Temple's bound with a proved gap for cyclooctatetraene in the Hubbard model

The molecule is C₈H₈, with the SMILES C1=CC=CC=CC=C1. Its eight carbons, numbered in that order, have one π orbital each, and the eight bonds are 1–2–…–8 and 1–8. The Hamiltonian is H = −t Σ hᵢⱼ + U Σ nᵢ↑nᵢ↓, where hᵢⱼ = Σσ (c†ᵢσ cⱼσ + h.c.) hops along a bond. Here t = 1 and U = 1, so energies are in units of t.

With eight π electrons and total spin 0, this finite lattice model has 1,764 multiplets, with energies E₀ ≤ E₁ ≤ …. We bound E₀ from both sides, using only products of the Hamiltonian with vectors.

Bounds are rounded outwards: lower ones (including Temple's ρ) down, and upper ones (the mean energies) up. Differences and percentages come from the printed numbers.

Temple's inequality says that a state with mean energy m and variance σ² gives E₀ ≥ m − σ²/(ρ − m), provided that m < ρ ≤ E₁. It follows from ⟨(H − E₀)(H − ρ)⟩ ≥ 0. A Ritz value for E₁ is an upper bound, so it can't serve as ρ. But the repulsion is positive, so no level Eⱼ falls as U grows, and at U = 0 all are known. The Hückel levels are ±2, ±1.4142 (twice) and 0 (twice). Listing their occupations from the lowest up, the free singlets begin:

level | occupations | energy
E₀–E₂ | 22211, 2222, 22202 | −9.6568
E₃–E₁₀ | 222011, 222101, 2221001, … | −8.2426
E₁₁–E₁₄ | 22210001, 22201001, 12212, … | −7.6568
E₁₅–E₃₆ | 2220011, 222002, 2220002, … | −6.8284

The free E₁ gives ρ = −9.657, but at U = 1 the best trial state has m = −7.9523245, which is above it. So start from E₁₅ ≥ −6.829 and raise U in steps, with the start and the steps planned from the numerical low spectrum up to the final U. Eⱼ ≥ x means that at most j levels lie below x, so finding i of them in a window under x leaves at most j − i below the window, there and at all larger U. Residuals verify each value to 10⁻⁴ (0.02 s in all, without the planning).

U | known | eigenvalues found below that | conclusion
0.35 | E₁₅ ≥ −6.829 | −6.8926, −6.8926, −6.9835, −6.9835 | E₁₁ ≥ −6.984
0.55 | E₁₁ ≥ −6.984 | −7.0435, −7.0435, −7.0568, −7.0568, −7.1854, −7.1854, −7.1910, −7.1910 | E₃ ≥ −7.192
1 | E₃ ≥ −7.192 | −7.6416, −7.7093 | E₁ ≥ −7.710

So ρ = −7.710 is valid at U = 1, whereas such a chain from E₃ or E₁₁ is estimated to end near −8.35 or −7.89. The trial states are Lanczos vectors grown from the best combination of the three lowest free singlets, which has Σ⟨nᵢ↑nᵢ↓⟩ = 1.875, and so m ≈ −9.6568 + 1×1.875. The tridiagonal matrix begins with −7.78, −2.90, −1.08, 1.12, 2.88 on its diagonal and 0.88, 1.79, 3.02, 3.25 beside it. Lehmann's bound is Temple's for the vector of the same Krylov space that makes it highest. Widths are shares of the 0.171 that m gains in all.

Lanczos steps | m ≥ E₀ | σ² | ρ − m | Temple | width | Lehmann | width
0 | −7.7818 | 0.766 | 0.0718 | −18.5 | 6268% | −18.5 | 6268%
1 | −7.934 | 0.0936 | 0.224 | −8.36 | 249% | −8.31 | 220%
2 | −7.948 | 0.0217 | 0.238 | −8.040 | 54% | −8.021 | 43%
3 | −7.9518 | 0.00394 | 0.2418 | −7.969 | 10% | −7.965 | 7.7%
4 | −7.95224 | 0.000695 | 0.24224 | −7.9552 | 1.7% | −7.9546 | 1.4%
6 | −7.9523245 | 0.0000077 | 0.2423245 | −7.952357 | 0.019% | −7.952353 | 0.017%

Taking E₀ ≈ −7.9523245, after one step the upper bound is off by 0.018 and Temple's by 0.41. The inequality allows the admixed states to sit at ρ, 0.242 above E₀, while their typical excitation energy σ²/(m − E₀) is 0.0936/0.018 ≈ 5.2. Temple's last bound is −7.952357, and Lehmann's best gives −7.952353 ≤ E₀ ≤ −7.9523245. This singlet is nondegenerate, with the next at least 0.2423245 higher.